⁴⁸Ti in the f7/2–p3/2 shell model with pairing and quadrupole forces, spin 6

⁴⁸Ti is modelled as two protons and six neutrons outside an inert ⁴⁰Ca core, in the finite basis of the orbits 0f7/2 and 1p3/2 at ε = 0 and 2.1 MeV. They interact only through isovector pairing of time-reversed states, with G = 0.4 MeV (so that a J = 0 pair in one orbit gains (j + ½)G), and the force −0.12 MeV·(r₁r₂/b²)² P₂(cos θ₁₂) between distinct nucleons, for oscillator orbitals of length b. Bound E, the lowest of the 631 levels with spin I = 6.

Bounds are rounded outwards (lower ones down, upper ones up). Gaps come from the printed numbers, and each set of other percentages is rounded to sum to 100%, counting any unlisted rest.

Diagonal elements of the interaction V, in MeV:
f7/2–f7/2, J = 0…7: −2.18, −0.47, −0.27, −0.03, 0.19, 0.30, 0.19, −0.27
f7/2–p3/2, J = 2…5: −0.33, 0.05, 0.49, −0.59 (T = 0) and −0.36, 0.18, 0.12, 0.27 (T = 1)
p3/2–p3/2, J = 0…3: −1.29, −0.10, 0.29, −0.10
Between J = 0 pairs in f7/2, p3/2, V ≈ [−2.18, −1.74; −1.74, −1.29].

Average over all determinants of protons (f7/2)², neutrons (f7/2)⁶. Pair counts times means of the unrounded V, isospin 0 then 1, are 6.75·(−0.0643) + 21.25·0.0255 for f7/2–f7/2. With Σε = 0, this centroid, taken without regard to spin, is 0.11.

H is the sum over 28 pairs of V + (ε₁ + ε₂)/7, whose lowest eigenvalues, with their (J, T), are at least −3.328 (0, 1), −0.707 (1, 0), −0.587 (2, 1) and −0.576 (5, 0). So E ≥ 28·(−3.328) ≥ −93.19. By Yang's bound one pair state holds at most 8·18/(2·24) = 3 pairs, so filling the multiplets gives E ≥ 9·(−3.328) + 9·(−0.707) + 10·(−0.587) ≥ −42.19.

Minimizing ⟨H⟩ over two-body density matrices that obey necessary conditions gives a lower bound. Coupled to good angular momentum, the matrix has 30 entries, with ⟨I²⟩ = 42 (which fixes the spin only on average) and ⟨T²⟩ ≥ 6. D, Q and G require ⟨O†O⟩ ≥ 0 for O = aa, a†a† and a†a, and T1 and T2 require ⟨O†O + OO†⟩ ≥ 0 for a†a†a† and a†a†a, in blocks labelled by the rank and isospin of O. Where a row's optimum clearly violates a block not yet imposed, one is named. The last row gives up isospin averaging, to fix exactly Z = 2 valence protons.
conditions | blocks, largest size | E ≥ | gap | violated eigenvalue | time
D | 12, 3 | −48.93 | 966% | G(1, 0): −2.1 | 10 ms
DQ | 24, 3 | −48.93 | 966% | G(1, 0): −2.1 | 20 ms
DG | 28, 4 | −12.88 | 182% | T2(3/2, 1/2): −0.15 | 40 ms
DQG | 40, 4 | −12.88 | 182% | T2(3/2, 1/2): −0.15 | 50 ms
+T1 | 58, 12 | −12.43 | 173% | T2(3/2, 1/2): −0.14 | 80 ms
+T2 | 79, 34 | −8.09 | 78% | – | 0.2 s
+sharp Z | 86, 68 | −6.53 | 44% | – | 1 s
From above, diagonalization (2,318 states, 0.1 s) gives −4.49. So −6.53 ≤ E ≤ −4.49 MeV, with the lower bound from the +sharp Z row, whose own certificate isn't printed. Gaps to that upper bound are shares of 4.60 MeV, the trial state's gain below the centroid.

In the trial state, the DQG certificate's squares make up its gap of 8.39 MeV (D 55%, G 45%). Of its 16 G blocks, these matter most. Listed, from unrounded values, are the lowest eigenvalue at the DQ optimum, the MeV lost if the block is dropped, its squares' value in the trial state, and the main transitions in its leading square.
block | eigenvalue | loss | value | transitions
(3, 0) | −2.07 | 2.6 | 0.78 | 48% f7/2→f7/2, 40% p3/2→f7/2, 12% f7/2→p3/2
(5, 0) | −1.05 | 1.7 | 1.28 | 58% p3/2→f7/2, 24% f7/2→p3/2, 18% f7/2→f7/2
(7, 0) | −0.48 | 0.26 | 0.70 | 100% f7/2→f7/2
(1, 0) | −2.07 | 0.23 | 0.16 | 87% p3/2→p3/2, 13% f7/2→f7/2
(4, 0) | −1.05 | 0.035 | 0.08 | 77% p3/2→f7/2, 19% f7/2→p3/2
(1, 1) | −0.55 | 0.034 | 0.41 | 60% p3/2→p3/2, 40% f7/2→f7/2
(3, 1) | −0.46 | 0.023 | 0.33 | 42% p3/2→p3/2, 30% p3/2→f7/2, 19% f7/2→f7/2

The orbits' occupations (uncertified), and the number of pairs in the fullest J = 0 isotriplet:
optimum | f7/2 | p3/2 | pairs
DQ | 5.25 | 2.75 | 16.06
DQG | 6.44 | 1.56 | 2.89
+T1 | 6.29 | 1.71 | 2.99
+T2 | 6.85 | 1.15 | 2.14
diagonalization | 7.25 | 0.75 | 1.68

With ⟨H⟩ ≤ −4.48 (just above the upper bound) added, the last rung proves that the lowest state has, on average, 5.38 to 7.96 nucleons in f7/2 and 0.04 to 2.62 in p3/2.